The equation of state of the Hubbard model with correlated hopping on the kagome lattice

Spin-½ electrons move on an infinite two-dimensional lattice with sites A, B and C in each cell. Each cell's bonds, with the far end's cell offset in brackets, are A–B, A–C, B–C, B–A(1,0), C–A(0,1), B–C(1,−1). Each site has four bonds.

  H = Σ_bonds [−t T_ij + κ(X_ij + X_ji)] + Σ_sites U d_i,

with T_ij = Σ_σ (c†_iσ c_jσ + h.c.), n_i = n_i↑ + n_i↓, d_i = n_i↑ n_i↓ and X_ij = Σ_σ (c†_iσ c_jσ + h.c.) n_i,−σ. Here t = 1, κ = 0.2 and U = 4. Let e(n) be the ground-state energy per site at n electrons per site. What do bounds on it prove about the chemical potential, the charge gap at n = 2/3 and phase separation?

Bounds are rounded outwards (lower ones down, upper ones up), the lines' intercepts down and trial values Φ up. Percentages come from the printed numbers.

Lower bounds come from Anderson's argument. In a symmetry-averaged state equivalent terms have equal means, so one cell of H − μ Σ n_i has the same mean as any cluster operator h with the same total coefficient for each type of term. That mean is at least the lowest level of h over all particle numbers. All sites are equivalent. The coefficients are optimized on the sites A00 B00 C00 A01, and then on A01 B01 C01 A02 C10 A11 B11 C11, in 12 s a point. Sites are named by position, so B10 is site B of cell (1,0). Upper bounds are from mean-field states or strips in matrix-product states of bond dimension up to 64. The gap between the two is given relative to the energy that the upper bound gains over uncorrelated sites, filled at random so as to minimize just the on-site terms.

At n = 2/3, with sites numbered from 1 as listed, the coefficients on four sites, at μ = 0.8, round to
  h = −0.39 T_12 − 3.62(T_13 + T_23)/2 − 1.99 T_34 + 0.48(X_12 + X_21)/2 + 1.19(X_13 + X_23)/2 + 0.78(X_31 + X_32)/2 − 0.53 X_34 + 0.48 X_43 + 1.81(d_1 + d_2)/2 + 9.6 d_3 + 0.59 d_4 − 1.81(n_1 + n_2)/2 − 0.7 n_3 + 0.11 n_4.
With 0, 1, 2, … electrons the lowest levels are about 0.00, −4.04, −6.356, −6.356, −6.359, −6.12, −5.58, −2.32, 7.20. The proved minimum gives e ≥ [−6.3592 + 0.8 × 2]/3 ≥ −1.587. A separate certificate, not shown, has less rounded coefficients, and its own minimum over all particle numbers gives −1.586.

The table's other lower bounds, including all those on 8 sites, come from separate certificates that are not shown. Unless stated otherwise, what follows uses the better lower bound in each row. Each certificate holds at every density, as a line of slope μ below e(n).
n | lower bound, 4 sites | lower bound, 8 sites | upper bound | uncorrelated sites | gap | the better bound's line
1/3 | −1.224 | −1.103 | −0.880 | 0 | 25% | −0.486 − 1.851n
2/3 | −1.586 | −1.348 | −1.104 | 0 | 22% | −1.644 + 0.444n
1 | −0.847 | −0.769 | −0.507 | 0 | 52% | −4.094 + 3.325n
4/3 | 0.595 | 0.628 | 0.734 | 1.333 | 18% | −5.524 + 4.614n
5/3 | 2.266 | 2.266 | 2.267 | 2.667 | 0.25% | −6.401 + 5.2n
Exactly, e(0) = 0 and e(2) = 4.

Since e is convex, its slopes on either side of n lie between those of any chords to a lower and a higher density. The best chords give:
  n = 1/3: μ ≥ (−1.103 − 0)/(1/3) ≥ −3.31 and μ ≤ (−1.104 + 1.103)/(1/3) ≤ 0.00
  n = 2/3: μ ≥ (−1.348 + 0.880)/(1/3) ≥ −1.41 and μ ≤ (−0.507 + 1.348)/(1/3) ≤ 2.53
  n = 1: μ ≥ (−0.769 + 1.104)/(1/3) ≥ 1.00 and μ ≤ (0.734 + 0.769)/(1/3) ≤ 4.51
  n = 4/3: μ ≥ (0.628 + 0.507)/(1/3) ≥ 3.40 and μ ≤ (2.267 − 0.628)/(1/3) ≤ 4.92
  n = 5/3: μ ≥ (2.266 − 0.734)/(1/3) ≥ 4.59 and μ ≤ (4 − 2.266)/(1/3) ≤ 5.21
The charge gap at n = 2/3, the jump of the slope, is at most 2.53 + 1.41 = 3.94. Chords cannot show that it is positive.

If two densities coexist, e is linear between them. That rules out these pairs, and any that enclose them:
  0 and 2/3: mixed with weights 1/2 and 1/2, they have energy at least −0.674, but e(1/3) ≤ −0.880;
  1/3 and 1: mixed with weights 1/2 and 1/2, they have energy at least −0.936, but e(2/3) ≤ −1.104;
  2/3 and 4/3: mixed with weights 1/2 and 1/2, they have energy at least −0.360, but e(1) ≤ −0.507;
  1 and 5/3: mixed with weights 1/2 and 1/2, they have energy at least 0.748, but e(4/3) ≤ 0.734;
  4/3 and 2: mixed with weights 1/2 and 1/2, they have energy at least 2.314, but e(5/3) ≤ 2.267.

At a given μ the density minimizes e − μn. A line a + sn and a trial value Φ of e − μn then require a + (s − μ)n ≤ Φ.
  At μ = −0.5 the state with n = 2/3 reaches −0.770, so n ≥ (−0.770 + 0.486)/(−1.851 + 0.5) ≥ 0.21 and n ≤ (−0.770 + 4.094)/(3.325 + 0.5) ≤ 0.87.
  At μ = 1 the state with n = 2/3 reaches −1.770, so n ≥ (−1.770 + 0.486)/(−1.851 − 1) ≥ 0.45 and n ≤ (−1.770 + 4.094)/(3.325 − 1) ≤ 1.00.
  At μ = 2.5 the state with n = 1 reaches −3.007, so n ≥ (−3.007 + 1.644)/(0.444 − 2.5) ≥ 0.66 and n ≤ (−3.007 + 5.524)/(4.614 − 2.5) ≤ 1.20.
  At μ = 4 the state with n = 4/3 reaches −4.599, so n ≥ (−4.599 + 1.644)/(0.444 − 4) ≥ 0.83 and n ≤ (−4.599 + 6.401)/(5.2 − 4) ≤ 1.51.